Boundary terms in a cluster bound for the Hubbard model on the kagome lattice at n = 1

Spin-½ electrons move on an infinite two-dimensional lattice with sites A, B and C in each cell. Each cell's bonds, with the far end's cell offset in brackets, are A–B, A–C, B–C, B–A(1,0), C–A(0,1), B–C(1,−1). Each site has four bonds.

  H = −Σ_bonds t T_ij + Σ_sites U d_i,

with T_ij = Σ_σ (c†_iσ c_jσ + h.c.), n_i = n_i↑ + n_i↓ and d_i = n_i↑ n_i↓. Here t = 1 and U = 2. There is n = 1 electron per site, and e is the ground-state energy per site.

Take the cluster A01 B01 C01 C10 A11, with sites numbered 1 to 5 in that order. Sites are named by position, so B10 is site B of cell (1,0). Which equalities between the means of equivalent operators raise its lower bound on e most, starting from equal weights?

Bounds are rounded outwards (lower ones down, upper ones up). Gaps and percentages come from the printed numbers.

Averaging a ground state over the lattice's symmetries keeps its energy and gives equivalent terms equal means. All sites are equivalent. So if a cluster operator h has the same total coefficient, for each type of term, as one cell of H − μ Σ n_i, then 3e − 3μ = ⟨h⟩, which is at least the lowest level λ of h over all sectors of particle number and Sᶻ. Each bound has its own best μ, and a cluster's means refer to a mixture of the lowest states of h with the right density. The cluster has the bonds 12 13 23 24 25 45. Equal weights give
  h = −(T_12 + T_13 + T_23 + T_24 + T_25 + T_45) + 1.2(d_1 + d_2 + d_3 + d_4 + d_5) − μ[0.6(n_1 + n_2 + n_3 + n_4 + n_5)],
and e ≥ −1.5948 at μ ≈ 2.48. The largest sector has 100 states. Some of the means that should agree are (uncertified)
  d_1 0.220, d_2 0.141;
  T_12 0.965, T_13 1.075;
  n_1 1.048, n_2 0.807.

Upper bounds come from trial states. Uncorrelated sites, filled at random so as to minimize just the on-site terms, have energy 0. A Hartree–Fock state with no appreciable local spins and about equal densities on all sites gives e ≤ −1.2286. Separate strips holding 8/9 of the bonds, in matrix-product states of bond dimension 50, give e ≤ −1.0965. A gap is the distance from a lower bound to −1.2286, relative to the energy 1.2286 gained over the uncorrelated sites.

If operators F and G are equivalent in the lattice, a multiple of F − G may be added to h, and the best one forces ⟨F⟩ = ⟨G⟩. Below, operators are averaged over the permutations generated by (4 5), (1 3) and (1 4)(3 5). We write S_i for the spin at i and X_ij = Σ_σ (c†_iσ c_jσ + h.c.) n_i,−σ. For the five types of operator whose means disagree most, among simple ones on up to three orbitals, imposing just the most violated relation gives
  n_1 − n_2, with mean 0.241: e ≥ −1.5647;
  X_13 − X_21, with mean 0.237: e ≥ −1.5484;
  n_1 n_3 − n_1 n_2, with mean 0.215: e ≥ −1.5724;
  n_1 T_23 − n_2 T_13, with mean 0.128: e ≥ −1.5871;
  T_13 − T_12, with mean 0.110: e ≥ −1.5760.
Each step below makes such trials and keeps the best, reoptimizing all coefficients. An arrow is a translation, and ~ another symmetry.
step | F | G | their sites | ⟨F⟩, ⟨G⟩ before | both after | lower bound | its rise as a share of the starting gap
1 | X_13 | X_21 | A01 C01 ~ B01 A01 | 0.617, 0.380 | 0.503 | −1.5484 | 13%
2 | d_2 | d_1 | B01 ~ A01 | 0.240, 0.189 | 0.209 | −1.5455 | 0.8%
3 | X_12 | X_13 | A01 B01 ~ A01 C01 | 0.515, 0.474 | 0.487 | −1.5398 | 1.6%
4 | S_1·S_2 | S_1·S_3 | A01 B01 ~ A01 C01 | −0.112, −0.124 | −0.114 | −1.5392 | 0.2%

At step 3 the largest mismatch, 0.052 between n_1 T_23 and n_2 T_13, would have gained 0.0010, against 0.0057 for the one kept. Steps 1, 3 and 4 bring in operators that h did not contain. Rounded to three decimals, the final certificate, at μ = 2.37, adds to h
  1.774(X_13 − X_21) + 0.964(d_2 − d_1) + 0.717(X_12 − X_13) + 0.314(S_1·S_2 − S_1·S_3).
With 0, 1, 2, … electrons the lowest levels are about 0.00, −3.98, −8.13, −10.18, −11.727, −11.727, −11.727, −11.717, −11.712, −10.79, −8.22. The proved minimum gives e ≥ [−11.7274 + 2.37 × 3]/3 ≥ −1.5392.

Optimizing the weights of H's terms imposes 3 relations and gives −1.5515. Whole families, with P_ij = c†_i↑ c†_i↓ c_j↓ c_j↑ + h.c., Y_ij = Σ_σ (c†_iσ c_jσ + h.c.)(n_i,−σ − n_j,−σ)², S_ij = ½ c†_i σ c_j + h.c. (σ being the Pauli matrices) and R_kij = c†_k↑ c†_k↓ (c_i↓ c_j↑ + c_j↓ c_i↑) + h.c., add to that:
family | more relations | lower bound | share of that gap closed
+ X_ij | 2 | −1.5391 | 3.8%
+ d_i d_j | 1 | −1.5432 | 2.6%
+ S_i·S_j | 1 | −1.5448 | 2.1%
+ n_i d_j | 2 | −1.5456 | 1.8%
+ d_k T_ij | 1 | −1.5457 | 1.8%
+ P_ij | 1 | −1.5457 | 1.8%
+ Y_ij | 1 | −1.5475 | 1.2%
+ S_k·S_ij | 1 | −1.5482 | 1.0%
+ n_k S_i·S_j | 1 | −1.5494 | 0.7%
+ n_k T_ij | 1 | −1.5495 | 0.6%
+ n_i n_j | 1 | −1.5502 | 0.4%
+ d_k S_i·S_j | 1 | −1.5504 | 0.3%
+ R_kij | 1 | −1.5509 | 0.2%
+ the families on up to two orbitals together | 9 | −1.5389 | 3.9%
+ the families on up to three orbitals together | 15 | −1.5388 | 3.9%
The first eight families' largest mismatches at the optimized weights are X_13 0.539 against X_21 0.490; d_1 d_2 0.020 against d_1 d_3 0.00004; S_1·S_3 −0.091 against S_1·S_2 −0.115; n_1 d_2 0.153 against n_1 d_3 0.129; d_2 T_13 0.099 against d_1 T_23 0.073; P_12 0.098 against P_13 0.072; Y_12 0.617 against Y_13 0.565; S_1·S_23 −0.190 against S_2·S_13 −0.212.
The last row took 0.2 s from a warm start, and the four chosen relations reach 99.3% of its gain over their starting point.

The gap 0.3102 of the best bound splits among the terms of H by the difference of their uncertified means:
term | coefficient per site | mean in the bound | in the best trial state | part of the gap
d_i | 2 | 0.2112 | 0.2500 | 0.078
T_ij | −2 | 0.9805 | 0.8643 | 0.232

Result: −1.5388 ≤ e ≤ −1.2286, a gap of 25%. The lower bound comes from adding the families on up to three orbitals together, by a separate certificate that is not shown.